Replacing the long-range repulsion in an 11-dot piece of the triangular lattice by a short-range lower bound

The dots, with one orbital each, lie on a triangular grid:

   1   2   3
 4   5   6   7
   8       9
    10  11

The 18 nearest-neighbour bonds are 1–2–3, 4–5–6–7, 10–11, 1–4, 1–5, 2–5, 2–6, 3–6, 3–7, 4–8, 5–8, 6–9, 7–9, 8–10 and 9–11. The Hamiltonian is H = −t Σ hᵢⱼ + U Σ nᵢ↑nᵢ↓ + Σ Vᵢⱼnᵢnⱼ, where hᵢⱼ = Σσ (c†ᵢσ cⱼσ + h.c.) hops along a bond. Here t = 1 and U = 8, so energies are in units of t. The last sum has each pair of dots once. At r spacings apart, Vᵢⱼ is 2/r rounded to 0.01.

E₀ is the lowest energy of this finite extended Hubbard model with three electrons. How much of the repulsion can a short-range model keep, while staying below it as an operator?

Bounds are rounded outwards (lower ones down, upper ones up), and the uniform repulsion W is rounded down. Errors come from the printed numbers.

Up to one-body terms the repulsion is ½Σᵢⱼ Vᵢⱼnᵢnⱼ, with Vᵢᵢ = U. Its rows for inequivalent dots are:
dot 1: 8.00, 2.00, 1.00, 2.00, 2.00, 1.15, 0.76, 1.15, 0.76, 0.76, 0.67
dot 2: 2.00, 8.00, 2.00, 1.15, 2.00, 2.00, 1.15, 1.00, 1.00, 0.76, 0.76
dot 4: 2.00, 1.15, 0.76, 8.00, 2.00, 1.00, 0.67, 2.00, 0.76, 1.00, 0.76
dot 5: 2.00, 2.00, 1.15, 2.00, 8.00, 2.00, 1.00, 2.00, 1.15, 1.15, 1.00
dot 8: 1.15, 1.00, 0.76, 2.00, 2.00, 1.15, 0.76, 8.00, 1.00, 2.00, 1.15
dot 10: 0.76, 0.76, 0.67, 1.00, 1.15, 1.00, 0.76, 2.00, 1.15, 8.00, 2.00

Put xᵢ = nᵢ − ρᵢ, with ρ = (0.27, 0.28, 0.27, 0.35, 0.33, 0.33, 0.35, 0.3, 0.3, 0.11, 0.11) rounded from the symmetry-averaged density of H's numerical ground state, so that Σxᵢ = 0; all eigenvalues below are on such neutral vectors. If V − W is positive semidefinite on them, dropping ½x·(V − W)x can only lower the energy. This is Onsager's argument, and it leaves the repulsion W and a one-body potential. The simpler model's ground state, tried in the full H, also gives an upper bound. A uniform on-site W can be as large as V's least eigenvalue, 5.197, whose charge pattern is (0.21, 0.00, −0.21, −0.10, −0.44, 0.44, 0.10, 0.38, −0.38, −0.32, 0.32). With W = 5.19, the dropped term's mean in H's numerical ground state is spread over V's eigenvectors as follows.

eigenvalue v | ⟨x²⟩ along it | ½(v − 5.19)⟨x²⟩
5.197 | 0.2614 | 0.001
5.325 | 0.2858 | 0.019
5.505 | 0.2673 | 0.042
5.563 | 0.2752 | 0.051
5.850 | 0.2345 | 0.077
6.513 | 0.2653 | 0.175
6.903 | 0.1953 | 0.167
6.903 | 0.2093 | 0.179
9.469 | 0.1263 | 0.270
9.874 | 0.0984 | 0.230

A small semidefinite program then chooses, for each of three ranges, a W that is positive semidefinite on neutral vectors and makes that mean nearly least, and V − W ⪰ 0 is checked exactly after rounding. The table has one entry of each symmetry class where some W isn't 0.

dot or pair | V | W on-site | W up to one bond | W up to two bonds
1 | 8.00 | 4.99 | 6.67 | 7.19
2 | 8.00 | 5.25 | 6.37 | 7.20
4 | 8.00 | 5.77 | 6.78 | 7.24
5 | 8.00 | 5.28 | 6.56 | 6.75
8 | 8.00 | 5.08 | 6.51 | 6.98
10 | 8.00 | 5.17 | 6.63 | 7.13
1–2 | 2.00 | 0 | 0.68 | 1.24
1–4 | 2.00 | 0 | 0.86 | 1.31
1–5 | 2.00 | 0 | 0.71 | 1.03
2–5 | 2.00 | 0 | 0.67 | 1.00
4–5 | 2.00 | 0 | 0.76 | 1.03
4–8 | 2.00 | 0 | 0.79 | 1.23
5–6 | 2.00 | 0 | 0.69 | 0.77
5–8 | 2.00 | 0 | 0.69 | 0.93
8–10 | 2.00 | 0 | 0.76 | 1.13
10–11 | 2.00 | 0 | 0.87 | 1.28
1–3 | 1.00 | 0 | 0 | 0.27
1–6 | 1.15 | 0 | 0 | 0.17
1–8 | 1.15 | 0 | 0 | 0.40
2–4 | 1.15 | 0 | 0 | 0.41
2–8 | 1.00 | 0 | 0 | 0.18
4–6 | 1.00 | 0 | 0 | 0.04
4–10 | 1.00 | 0 | 0 | 0.33
5–9 | 1.15 | 0 | 0 | 0.08
5–10 | 1.15 | 0 | 0 | 0.16
8–11 | 1.15 | 0 | 0 | 0.26

Each interacting model's energy is certified by Cholesky factorization in every spin sector, in about 0.07 s. The best determinant found gives −4.577, which is 0.435 above the last row's upper bound. Errors are measured from that bound, as shares of this correlation energy.

W | largest eigenvalue of V − W | dropped term's mean in H's state | Σ⟨nᵢ↑nᵢ↓⟩ in the simpler model | E₀ ≥ | E₀ ≤ | lower bound's error
none (Hartree) | 9.87 | 6.972 | 0.27 | −13.286 | −2.486 | 1902%
uniform on-site | 4.68 | 1.211 | 0.05 | −6.411 | −4.784 | 322%
on-site | 4.54 | 1.115 | 0.05 | −6.341 | −4.781 | 306%
up to one bond | 1.52 | 0.235 | 0.05 | −5.255 | −5.004 | 56%
up to two bonds | 0.35 | 0.084 | 0.05 | −5.098 | −5.011 | 20%
all of V | 0.00 | 0.000 | 0.05 | −5.013 | −5.012 | –

Cutting V off in the fluctuations x, while keeping the one-body potential, isn't safe. Taking U alone or U and the bonds' Vᵢⱼ as W leaves least eigenvalues of −2.80 and −2.95 in V − W, and gives energies of about −3.157 and −4.744, both above E₀.